Zero-point isotope shift between ¹²¹Sb¹⁹F and ¹²³Sb¹⁹F

The ³Σ⁻ state of ¹²¹Sb¹⁹F, not rotating and with electron spin ignored, is modelled in cm⁻¹ on the whole line by

H = −2.967303 d²/dx² + V, V = 29770y² + 2700y⁴ − 600y⁵, y = 1 − e⁻ˣ < 1.

Here x = 1.7(r − 1.937) for a bond length r in Å, and the reduced mass 16.41846 u gives the kinetic coefficient K = 2.967303. V was fitted to B3LYP/def2-TZVPP energies from 1.73 to 2.27 Å (rms error 3 cm⁻¹ about its unrounded minimum) and made to keep a single well outside that range; the rounded numbers define H.

For ¹²³Sb¹⁹F (reduced mass 16.45483 u) V is the same and K = 2.960745. With E(K) the lowest eigenvalue, bound Δ = E(2.967303) − E(2.960745), and the rms spread of r in ¹²¹Sb¹⁹F. All claims are about this model, not about experiment.

Bounds, including derived ones and any figure marked "at least", are rounded outwards (lower ones down, upper ones up). Percentages of Δ come from the printed bounds, and ⟨V⟩ is the printed upper bound less the kinetic energy.

Sturm's theorem gives V ≥ 29800y² − 0.09, a Morse curve, so at each K used below

E(K) ≥ √(29800K) − K/4 − 0.09.

This is 296.532 for ¹²¹Sb¹⁹F and 296.205 for ¹²³Sb¹⁹F. The state exp(−px − be⁻ˣ) has kinetic energy Kp/2. For ¹²¹Sb¹⁹F, p = 99.8 and b = 100.3 give 148.068420 and ⟨V⟩ ≈ 148.605777, so E ≤ 296.674197, with energy variance 0.1301. For ¹²³Sb¹⁹F, p = 99.9 and b = 100.4 give 147.889213 and ⟨V⟩ ≈ 148.457563, so E ≤ 296.346776, with energy variance 0.1323. From V ≥ 30000y² − 6, the next levels are at least 882.4 and 881.4. Temple's inequality subtracts 0.1301/585.73 and 0.1323/585.05, leaving the lower bounds 296.673974 and 296.346549.

Subtracting gives 0.18 ≤ Δ ≤ 0.47 with the Morse bound. But H is linear in K, so E(K) is concave, and the slope Δ/0.006558 lies between those of chords reaching a distance h further out on either side, to fictitious masses. Errors in E are then multiplied by 0.006558/h, while curvature costs more as h grows. With h = 0.1, the Morse formula gives E(3.067303) ≥ 301.476 and E(2.860745) ≥ 291.171, so

(301.476 − 296.674197)/0.1 ≤ Δ/0.006558 ≤ (296.346776 − 291.171)/0.1, or 0.314 ≤ Δ ≤ 0.340.

The table repeats this with three grades of bound on E, each also calculated at the fictitious masses. The last multiplies the trial state by a sextic in y (5 ms per mass), which gives [296.6741410, 296.6741411] and [296.3467195, 296.3467196] for the two real ones.

Δ from | Morse | Temple | Temple, 7 functions
subtraction | [0.18, 0.47] | [0.32719, 0.32765] | [0.3274214, 0.3274216]
h = 1 | [0.302, 0.363] | [0.303, 0.362] | [0.303, 0.362]
h = 0.4 | [0.314, 0.342] | [0.316, 0.340] | [0.316, 0.340]
h = 0.1 | [0.314, 0.340] | [0.3245, 0.3305] | [0.3245, 0.3305]
h = 0.03 | [0.295, 0.360] | [0.3263, 0.3286] | [0.3264, 0.3285]
h = 0.006 | [0.17, 0.49] | [0.3268, 0.3281] | [0.32707, 0.32778]

With the Morse bound, chords at h = 0.1 narrow the width from 89% of Δ to 7.9%. With Temple's, subtraction (0.14% of Δ) beats the best chords (0.40%, at h = 0.006). With 7 functions, subtraction (6.1×10⁻⁵% of Δ) beats the best chords (0.22%, at h = 0.006). The table's best ends give 0.3274214 ≤ Δ ≤ 0.3274216 cm⁻¹. The harmonic rule √29770·(√2.967303 − √2.960745) = 0.328617 is too high by at least 0.0011; less the Morse term 0.006558/4 it is 0.326978, too low by at least 0.00044.

The slope dE/dK is ⟨−d²/dx²⟩. Chords to K = 2.967303 ± 0.003, with 11 functions, put it between 49.8866 and 49.912, so Heisenberg's inequality gives Var x ≥ 1/(4·49.912). In the other direction, the sum rule Σₙ(Eₙ − E₀)|x₀ₙ|² = 2.967303 gives Var x ≤ 2.967303/(E₁ − E₀). From V ≥ 30000y² − 6, E₂ ≥ 1467, and Lehmann's method with 10 functions proves E₁ − E₀ ≥ 589.291. Dividing by the scale 1.7 Å⁻¹, the rms spread of r in ¹²¹Sb¹⁹F lies in [4.163, 4.175] pm. A grid solution has 4.169 pm, with 0.50% of the sum rule beyond n = 1 (both uncertified). The harmonic value 4.15606 pm is too low by at least 0.0069 pm.

Gaps and ratios use the printed bounds unless stated. Intermediate decimals and uncertified values are each rounded from full precision.